Rabi model: which of two sectors lies lower

A doublet (σz = ±1, σ₊ = σ₋† = |↑⟩⟨↓|) couples to an untruncated oscillator a. In units of a's quantum,
H = a†a + 1.5σz + (a + a†)(σ₊ + σ₋).
E₁ is the lowest energy among the states that H connects to |0,↓⟩ (no quanta), and E₂ the same for |0,↑⟩. Enclose E₂ − E₁.

Bounds are rounded outwards (lower ones down, upper ones up), and pivots are rounded down. Gaps come from the printed numbers.

First sector. aσ₊ annihilates |0,↓⟩, and a†σ₊ and a†σ₋ alternately generate |0,↓⟩, |1,↑⟩, |2,↓⟩, |3,↑⟩, |4,↓⟩, …. In this chain d(n) = ⟨n|H|n⟩ and β(n) = ⟨n−1|H|n⟩², counting sites from 0.
|2j,↓⟩: d(2j) = 2j − 1.5, β(2j) = 2j.
|2j+1,↑⟩: d(2j+1) = (2j+1) + 1.5 = 2j + 2.5, β(2j+1) = 2j+1.
Thus d = −1.5, 2.5, 0.5, 4.5, 2.5, 6.5, 4.5, 8.5, … and β = 0, 1, 2, 3, 4, 5, 6, 7, ….

Second sector. aσ₋ annihilates |0,↑⟩, and a†σ₋ and a†σ₊ alternately generate |0,↑⟩, |1,↓⟩, |2,↑⟩, |3,↓⟩, |4,↑⟩, ….
|2j,↑⟩: d(2j) = 2j + 1.5, β(2j) = 2j.
|2j+1,↓⟩: d(2j+1) = (2j+1) − 1.5 = 2j − 0.5, β(2j+1) = 2j+1.
Thus d = 1.5, −0.5, 3.5, 1.5, 5.5, 3.5, 7.5, 5.5, … and β = 0, 1, 2, 3, 4, 5, 6, 7, ….

In the first sector, ψ = (50, −16, 13, −4, 2) has Σψ² = 2945 and Σdψ² = −3750 + 640 + 84.5 + 72 + 10 = −2943.5, and the links subtract 2(800√1 + 208√2 + 52√3 + 8√4) ≥ 2400.4, so ⟨H⟩ ≤ (−2943.5 − 2400.4)/2945 ≤ −1.814. For any weight q > 0, a link can lower the energy by at most qψ(n)² + (β/q)ψ(n−1)², by a completed square. So H ≥ diag R, with R(n) = d(n) − q(n) − β(n+1)/q(n+1) and q(0) = 0. In the second sector, q(2j) = 0.625(2j) and q(2j+1) = 0.625(2j+1) give
R(2j) = 2j + 1.5 − 0.625(2j) − 1.6 = 0.75j − 0.1,
R(2j+1) = 2j − 0.5 − 0.625(2j+1) − 1.6 = 0.75j − 2.725.
Beyond site 5, R(n) ≥ R(7) = −0.475 ≥ x = −1.411, so there the pivots of H − x, eliminated inwards by p(n) = d(n) − x − β(n+1)/p(n+1), are at least q(n). From q(6) = 3.75, rounding down:
p(5): 4.911 − 6/3.75 → 3.311
p(4): 6.911 − 5/3.311 → 5.4
p(3): 2.911 − 4/5.4 → 2.17
p(2): 4.911 − 3/2.17 → 3.528
p(1): 0.911 − 2/3.528 → 0.344
p(0): 2.911 − 1/0.344 → 0.004
All are positive, so E₂ ≥ −1.411 > −1.814 ≥ E₁.

Conversely, for E₂, ψ = (7, −20, 8, −6, 2, −1) has Σψ² = 554 and Σdψ² = 73.5 − 200 + 224 + 54 + 22 + 3.5 = 177, and the links subtract 2(140√1 + 160√2 + 48√3 + 12√4 + 2√5) ≥ 955.76, so ⟨H⟩ ≤ (177 − 955.76)/554 ≤ −1.405. For E₁, q(2j) = 0.625(2j) and q(2j+1) = 0.625(2j+1) give
R(2j) = 2j − 1.5 − 0.625(2j) − 1.6 = 0.75j − 3.1,
R(2j+1) = 2j + 2.5 − 0.625(2j+1) − 1.6 = 0.75j + 0.275.
Beyond site 4, R(n) ≥ R(6) = −0.85 ≥ x = −1.82, and from q(5) = 3.125:
p(4): 4.32 − 5/3.125 → 2.72
p(3): 6.32 − 4/2.72 → 4.849
p(2): 2.32 − 3/4.849 → 1.701
p(1): 4.32 − 2/1.701 → 3.144
p(0): 0.32 − 1/3.144 → 0.001
Hence 0.403 ≤ E₂ − E₁ ≤ −1.405 + 1.82 = 0.415.

With more digits, and the two gaps' sum relative to the splitting of about 0.408:
last site kept | E₁ | E₂ | both gaps/splitting | decided | time
1 | [−2.35, −1.73] | [−2.36, −0.91] | 5.1 | no | 4 ms
2 | [−1.97, −1.79] | [−1.98, −1.27] | 2.2 | no | 6 ms
4 | [−1.8184, −1.8147] | [−1.412, −1.399] | 0.041 | yes | 7 ms
6 | [−1.815839, −1.815779] | [−1.40781, −1.40743] | 0.0011 | yes | 6 ms
8 | [−1.81580278, −1.81580211] | [−1.4076834, −1.4076774] | 1.6e-5 | yes | 8 ms
So 0.4081187 ≤ E₂ − E₁ ≤ 0.4081254 from the last row, against 1 without the coupling. The last row's upper states have ⟨a†a⟩ ≈ 0.224 and ⟨σz⟩ ≈ −0.818, against ⟨a†a⟩ ≈ 1.21 and ⟨σz⟩ ≈ −0.584 (uncertified).

With the couplings scaled by λ:
λ | E₂ − E₁
0.25 | [0.954, 0.955]
0.5 | [0.825, 0.826]
0.75 | [0.634, 0.635]
1 | [0.408, 0.409]
1.25 | [0.191, 0.192]
1.5 | [0.0562, 0.0563]
2 | [0.00156, 0.00157]